Frenkel–Kontorova chain in the potential 0.6(1 − cos x) + 0.2(1 − cos 3x)

An infinite classical chain has atoms at real positions xᵢ, measured as phases of the substrate (radians in H), and H = Σ [W(xᵢ₊₁ − xᵢ) + V(xᵢ)], with W(d) = (d − a)²/2 and V(x) = 0.6(1 − cos x) + 0.2(1 − cos 3x). Bound the least energy per site, E₀, over all configurations and mean spacings, for a = 30°, 70°, 100°, 115°, 135° and 160°.

Bounds are rounded outwards (lower ones down, upper ones up). Gaps come from the printed bounds.

Give the link from x to y the energy W(y − x) + (V(x) + V(y))/2 + u(y) − u(x). For any bounded u the last two terms telescope, so the cheapest link bounds E₀ from below. The symmetry (x, y) → (−y, −x) allows an odd u, so take u = Σ bₘ sin mx, with m = 1 to n. A linear program chooses the bₘ, and interval arithmetic on a refined grid, with a bound on the curvature between its points, proves each minimum. By periodicity only |y − x − a| ≤ π matters.

For a = 30°, the trial state, from a search of periodic ones, has every x = 0°. It gives E₀ ≤ 0.13708, while states with mean steps of 51.4° and 60° lie 407% and 477% higher (such comparisons use unrounded energies, and omit rivals with periods over 7 sites, which can lie closer or slightly lower). With u = 0 a cheapest link runs from about −9° to 9°, and changes sin x by 0.31, which a chain cannot do on average. Percentages are relative to the upper bound.

n | bₘ | lower bound | gap
0 | – | 0.0508 | 63%
1 | 0.53 | 0.13706 | 0.015%

For a = 70°, the trial state takes x = 0°, 34°, 121°, 239°, 326° and repeats 360° further on, a mean step of 72°. It gives E₀ ≤ 0.66814, while states with mean steps of 60° and 51.4° lie 0.12% and 1.3% higher. With u = 0 a cheapest link runs from about −23° to 23°, and changes sin x by 0.78. A step is skipped if the linear program's unrounded optimum gains under 0.1% on the step before.

n | bₘ | lower bound | gap
0 | – | 0.263 | 61%
1 | 0.4 | 0.529 | 21%
2 | 0.442, 0.083 | 0.6247 | 6.5%
3 | – | gains under 0.1% | –
5 | not listed | 0.66587 | 0.34%
8 | – | gains under 0.1% | –

For a = 100°, the trial state takes x = 0°, 113.4°, 246.6° and repeats 360° further on, a mean step of 120°. It gives E₀ ≤ 0.64094, while states with mean steps of 102.9° and 90° lie 1.7% and 3.6% higher. With u = 0 a cheapest link runs from about −98° to 1°, and changes sin x by 1.0.

n | bₘ | lower bound | gap
0 | – | 0.401 | 37%
1 | 0.21 | 0.5931 | 7.5%
2 | – | gains under 0.1% | –
3 | 0.206, 0.027, −0.074 | 0.6271 | 2.2%
5 | not listed | 0.63970 | 0.19%

For a = 115°, the trial state takes x = 0°, 113.4°, 246.6° and repeats 360° further on, a mean step of 120°. It gives E₀ ≤ 0.58382, while states with mean steps of 102.9° and 90° lie 15% and 27% higher. With u = 0 a cheapest link runs from about −106° to 4°, and changes sin x by 1.0.

n | bₘ | lower bound | gap
0 | – | 0.415 | 29%
1 | 0.1736 | 0.57989 | 0.67%
2 | – | gains under 0.1% | –
3 | 0.1509, −0.0107, −0.0356 | 0.58378 | 0.0069%

For a = 135°, the trial state takes x = 0°, 113.4°, 246.6° and repeats 360° further on, a mean step of 120°. It gives E₀ ≤ 0.61429, while states with mean steps of 144° and 154.3° lie 18% and 27% higher. With u = 0 a cheapest link runs from about −115° to 9°, and changes sin x by 1.1.

n | bₘ | lower bound | gap
0 | – | 0.463 | 25%
1 | 0.129 | 0.5905 | 3.9%
2 | 0.117, −0.017 | 0.5923 | 3.6%
3 | 0.1474, −0.0161, 0.0852 | 0.61425 | 0.0065%

For a = 160°, the trial state takes x = 0°, 138.7°, 328.5°, 466.1°, 613.9°, 751.5°, 941.3° and repeats 1080° further on, a mean step of 154.3°. It gives E₀ ≤ 0.72929, while states with mean steps of 144° and 180° lie 2.9% and 4.7% higher. With u = 0 a cheapest link runs from about −125° to 17°, and changes sin x by 1.1.

n | bₘ | lower bound | gap
0 | – | 0.574 | 21%
1 | 0.075 | 0.6541 | 10%
2 | 0.0617, −0.0366 | 0.6574 | 9.9%
3 | 0.065, −0.052, 0.039 | 0.7016 | 3.8%
5 | not listed | 0.7183 | 1.5%
8 | not listed | 0.72862 | 0.092%

The lower bounds took 6 s.